Randomly cut springs in a harmonic plane of coupled ladders: the zero-point energy

Atoms of mass 1 on the infinite plane of coupled ladders (a square lattice whose horizontal bonds are, column by column, rungs and links) have one displacement x each. A site has 2 leg bonds, 1 rung bond and 1 link bond. A bond costs ½K(x_i − x_j)², with K = 2 (leg), 6 (rung) and 1 (link). Independently, with probability 1/2, each leg bond is removed.
Bound the quantum ground-state energy per atom, e, with ħ = 1.

Bounds and ranges, including those in percent, are rounded outwards (lower ends down, upper ends up). Gaps and other percentages come from the printed bounds.

Let ξ = 1 or 0 be the factor on a leg bond's stiffness, so that ξ_k = ⟨ξᵏ⟩ = 1/2 for every k ≥ 1. With D the force-constant matrix in mass-weighted coordinates, e = ½ tr √D per atom. This is 1.55251 to 1.55259 if every ξ = 1, and 1.12109 to 1.12152 if every ξ = 0. It is jointly concave in the ξ's and, as a trace norm, jointly convex in their square roots. By Jensen's inequality, the uniform crystal with ξ = 1/2 gives e ≤ 1.378, and that with ξ = 1/4 = ⟨√ξ⟩² gives e ≥ 1.270. Raising one ξ lowers D^(−1/2), and with it the slope of e in any other, so e is also concave in the probability. Two pure domains thus give e ≥ 1/2 × 1.55251 + 1/2 × 1.12109 ≥ 1.336.

At most μ₀ = 1 mode per atom can have ω > 0. The moments μ_k = tr Dᵏ per atom are sums over closed walks on the springs. Staying on one has the weight K(1/m_i + 1/m_j), and stepping to another at the same atom ±K/m. Using one leg bond j times brings a factor ξ_j:
μ₁ = 7 + 4ξ₁ = 9
μ₂ = 86 + 56ξ₁ + 16ξ₂ + 8ξ₁² = 124
μ₃ = 1120 + 1032ξ₁ + 336ξ₂ + 168ξ₁² + 64ξ₃ + 96ξ₁ξ₂ = 1902
μ₄ = 14720 + 17920ξ₁ + 7072ξ₂ + 5312ξ₁² + 1792ξ₃ + 2688ξ₁ξ₂ + 256ξ₄ + 512ξ₁ξ₃ + 288ξ₂² + 64ξ₁²ξ₂ = 30448

Now 2e sums ω over the modes, and μ_k sums ω²ᵏ. By Hölder's inequality, e ≤ ½√(μ₀μ₁) ≤ 1.5000 and e ≥ ½√(μ₁³/μ₂) ≥ 1.2123. Polynomials that are nonnegative for ω ≥ 0 and have no odd power beyond ω, summed over the modes, do better:
(ω − 1.5)²(ω − 4)²(ω² + 11ω + 36.25) = ω⁶ − 42.5ω⁴ + 841.5625ω² − 1996.5ω + 1305 ≥ 0, so 3993e ≤ 1305μ₀ + 841.5625μ₁ − 42.5μ₂ + μ₃, or e ≤ 1.3802.
ω(ω − 2)²(ω − 4)²(11ω³ + 132ω² + 556ω + 864) = 11ω⁸ − 456ω⁶ + 6576ω⁴ − 47360ω² + 55296ω ≥ 0, so 110592e ≥ 47360μ₁ − 6576μ₂ + 456μ₃ − 11μ₄, or e ≥ 1.2948.

Such polynomials with n double roots need the moments up to μ_2n, and the best roots are Gauss nodes. The moments are exact, from an expansion in the fluctuations of ξ with the listed number of terms.
n | μ_2n/μ_(2n−1) | terms | e ≥ | e ≤ | gap/upper bound | seconds from n − 1 to n
2 | 16.0 | 48 | 1.304 | 1.380 | 5.5% | 0.002
3 | 16.8 | 214 | 1.336 | 1.368 | 2.3% | 0.002
4 | 17.4 | 892 | 1.3464 | 1.3626 | 1.2% | 0.004
5 | 17.9 | 3572 | 1.3517 | 1.3611 | 0.69% | 0.01
6 | 18.2 | 13984 | 1.3540 | 1.3601 | 0.45% | 0.03
8 | 18.8 | 205489 | 1.35657 | 1.35937 | 0.21% | 0.7
10 | 19.1 | 2921240 | 1.35756 | 1.35909 | 0.11% | 17
In all, 1.35756 ≤ e ≤ 1.35909.

The random mixture lies 1.5% to 1.7% above two pure domains. At other probabilities, with n = 9:
probability | μ₁ | μ₂ | e ≥ | e ≤ | excess over domains
0.1 | 10.6 | 157.28 | 1.51496 | 1.51627 | 0.36% to 0.46%
0.25 | 10 | 144.5 | 1.45806 | 1.45956 | 0.9% to 1.1%
0.75 | 8 | 104.5 | 1.2462 | 1.2493 | 1.3% to 1.7%
0.9 | 7.4 | 93.28 | 1.1722 | 1.1765 | 0.6% to 1.1%